Casimir bounds for Ni₈ as a gyroelongated triangular bipyramid

All 8 sites are Ni²⁺ (s = 1). H = Σ J Sᵢ·Sⱼ over 18 bonds (model values, cm⁻¹):
J = 4 on the path 1–2–…–6, 1–3, 1–4, 1–5, 1–7, 2–5, 2–6, 2–7, 3–6, 3–7, 4–6, 4–8, 5–8, 6–8
Bound E₀, the lowest of its 6561 energies, by splitting H into solvable pieces.

Bounds are rounded outwards (lower ones down, upper ones up). Gaps, the slack and its shares come from the printed numbers.

If H is a sum of pieces, E₀ is at least the sum of their lowest eigenvalues. S(A) sums the spins on the sites A, so S(A)² = Σ s(s+1) + 2Σ Sᵢ·Sⱼ. Two such spins of sizes a and b, coupled to c (written a ⊗ b → c), have S(A)·S(B) = [c(c+1) − a(a+1) − b(b+1)]/2. Images are under the 12 symmetries generated by (1 2)(4 6), (2 3)(4 5) and (1 5)(2 4)(3 6)(7 8).

Minimizing each bond, E₀ ≥ −18×4×1×(1 + 1) = −144. That would need S₁·S(2,3,4,5,7) = −5×2 = −10, below its minimum −6.

A star is a site with some of its neighbours. A linear program shares the couplings among stars:
  2 S₁·S(2,3,4,5,7) ≥ −2×1×(5 + 1) = −12 [6 images]
  2 S₇·S(1,2,3) ≥ −2×1×(3 + 1) = −8; likewise S₈·S(4,5,6)
Pairs in several pieces get their full J: 2×2 = 4 on 1–2, 1–4, 1–7 (and pairs equivalent by symmetry). So E₀ ≥ −6×12 − 2×8 = −88. No weights do better: ⟨Sᵢ·Sⱼ⟩ = −1 on 1–2, 1–3, 2–3, 4–5, 4–6, 5–6; −4/3 on 1–4, 1–5, 1–7, 2–5, 2–6, 2–7, 3–4, 3–6, 3–7, 4–8, 5–8, 6–8 obeys all such inequalities at this energy. But it makes S(1,2,3,7)² = 8 + 2×(−3×1 − 3×4/3) = −6, below its minimum 0.

Adding triangles and tetrahedra:
  S₁·S(4,5,7) ≥ −1×(3 + 1) = −4; likewise S₂·S(5,6,7), S₃·S(4,6,7), S₄·S(1,3,8), S₅·S(1,2,8) and S₆·S(2,3,8)
  1.5 S(1,2,3,7)² ≥ 0; likewise S(4,5,6,8)²
  0.5 S(1,2,5)² ≥ 0; likewise S(1,3,4)², S(1,4,5)², S(2,3,6)², S(2,5,6)² and S(3,4,6)²
Pairs in several pieces get their full J: 3 + 1 = 4 on 1–2, 1–7; 4×1 = 4 on 1–4 (and pairs equivalent by symmetry). Subtract the squares' s(s+1) terms, 21×2 = 42. So E₀ ≥ −6×4 − 42 = −66. Bicliques such as S(1,6)·S(2,3,4,5) gain nothing.

S(A)², S(B)² and S(A)·S(B) commute, so mixed pieces are solvable too, bonded or not:
  (4/3) S₁·S(2,3,4,5,7) + (1/3) S(2,3,4,5,7)² is least at 1 ⊗ 2 → 1: (4/3)×(−3) + (1/3)×6 = −2 [6 images]
  −(4/3) S₁·S(6,8) + (2/3) S(6,8)² is least at 1 ⊗ 1 → 2: −(4/3)×1 + (2/3)×2 = 0 [6 images]
Pairs in several pieces get their full J: 2×4/3 + 2×2/3 = 4 on 1–2, 1–4, 1–7; 4×2/3 − 2×4/3 = 0 on 1–6; 2×2/3 − 4/3 = 0 on 1–8 (and pairs equivalent by symmetry). Subtract the squares' s(s+1) terms, 18×2 = 36. So E₀ ≥ −6×2 − 36 = −48.

Any state's mean energy bounds E₀ from above. A collinear state with 2, 3, 4, 5 down frustrates 1–7, 2–3, 2–5, 3–4, 4–5, 6–8 and gives −12×4 + 6×4 = −24. In a coupled state Sᵢ acts as gᵢS(A) (projection theorem), with g = 1 at first. Joining A to B adds the energy K times the product S(A)·S(B), where K = Σ J gᵢgⱼ over the bonds between them:
  Align S(1,2) to 2: g = 1/2, inner bonds 4×1 = 4.
  Align S(3,5) to 2: g = 1/2.
  Align S(4,6) to 2: g = 1/2, inner bonds 4×1 = 4.
  S(1,2) with S₇, 2 ⊗ 1 → 1: product (2 − 6 − 2)/2 = −3, K = 2×4×(1/2) = 4, energy −12; g scales by (6 − 3)/2 = 3/2 and −1/2.
  S(1,2,7) with S(3,5), 1 ⊗ 2 → 1: product (2 − 2 − 6)/2 = −3, K = 4×4×(1/2)×(3/4) + 4×(−1/2)×(1/2) = 5, energy −15; g scales by (2 − 3)/2 = −1/2 and 3/2.
  S(4,6) with S₈, 2 ⊗ 1 → 1: product (2 − 6 − 2)/2 = −3, K = 2×4×(1/2) = 4, energy −12; g scales by (6 − 3)/2 = 3/2 and −1/2.
  S(1,2,3,5,7) with S(4,6,8), 1 ⊗ 1 → 0: product (0 − 2 − 2)/2 = −2, K = 2×4×(−3/8)×(3/4) + 4×4×(3/4)×(3/4) + 4×(−1/2)×(3/4) = 5.25, energy −10.5.
So E₀ ≤ 2×4 − 2×12 − 15 − 10.5 = −41.5, with S = 0.

method | certified E₀ | relative gap to −45.210
18 bonds | ≥ −144.000 | 219%
+ 164 stars | ≥ −88.000 | 95%
+ 16 triangles and tetrahedra | ≥ −66.000 | 46%
+ 48 bicliques | ≥ −66.000 | 46%
12 pieces as above | ≥ −48.000 | 6.2%
SDP, ⟨O†O⟩ ≥ 0 for O linear in the spins (6 moments, <0.1 s) | ≥ −60.001 | 33%
SDP, O quadratic (59 moments, <0.1 s) | ≥ −47.016 | 4.0%
collinear | ≤ −24.000 | 47%
coupled | ≤ −41.500 | 8.2%
diagonalization (blocks ≤ 280, 0.1 s) | −45.211 to −45.210 | 0

Uncertified ⟨Sᵢ·Sⱼ⟩, averaged over images, in the ground state (coupled state in brackets): 0.064 (−0.417) on 1–2, −1.004 (−0.563) on 1–4, −0.944 (−0.750) on 1–7. The last split's slack, −45.21 + 48 = 2.79, divides among its pieces by how far their means in that state (from unrounded correlations) exceed their minima:
piece | mean | minimum | share with images
−(4/3) S₁·S(6,8) + (2/3) S(6,8)² | 0.31 | 0 | 67%
(4/3) S₁·S(2,3,4,5,7) + (1/3) S(2,3,4,5,7)² | −1.845 | −2 | 33%

Diagonalization finds S = 0 for the ground state. It puts other total spins, led by 1, above −42.237, so at least 2.973 cm⁻¹ higher.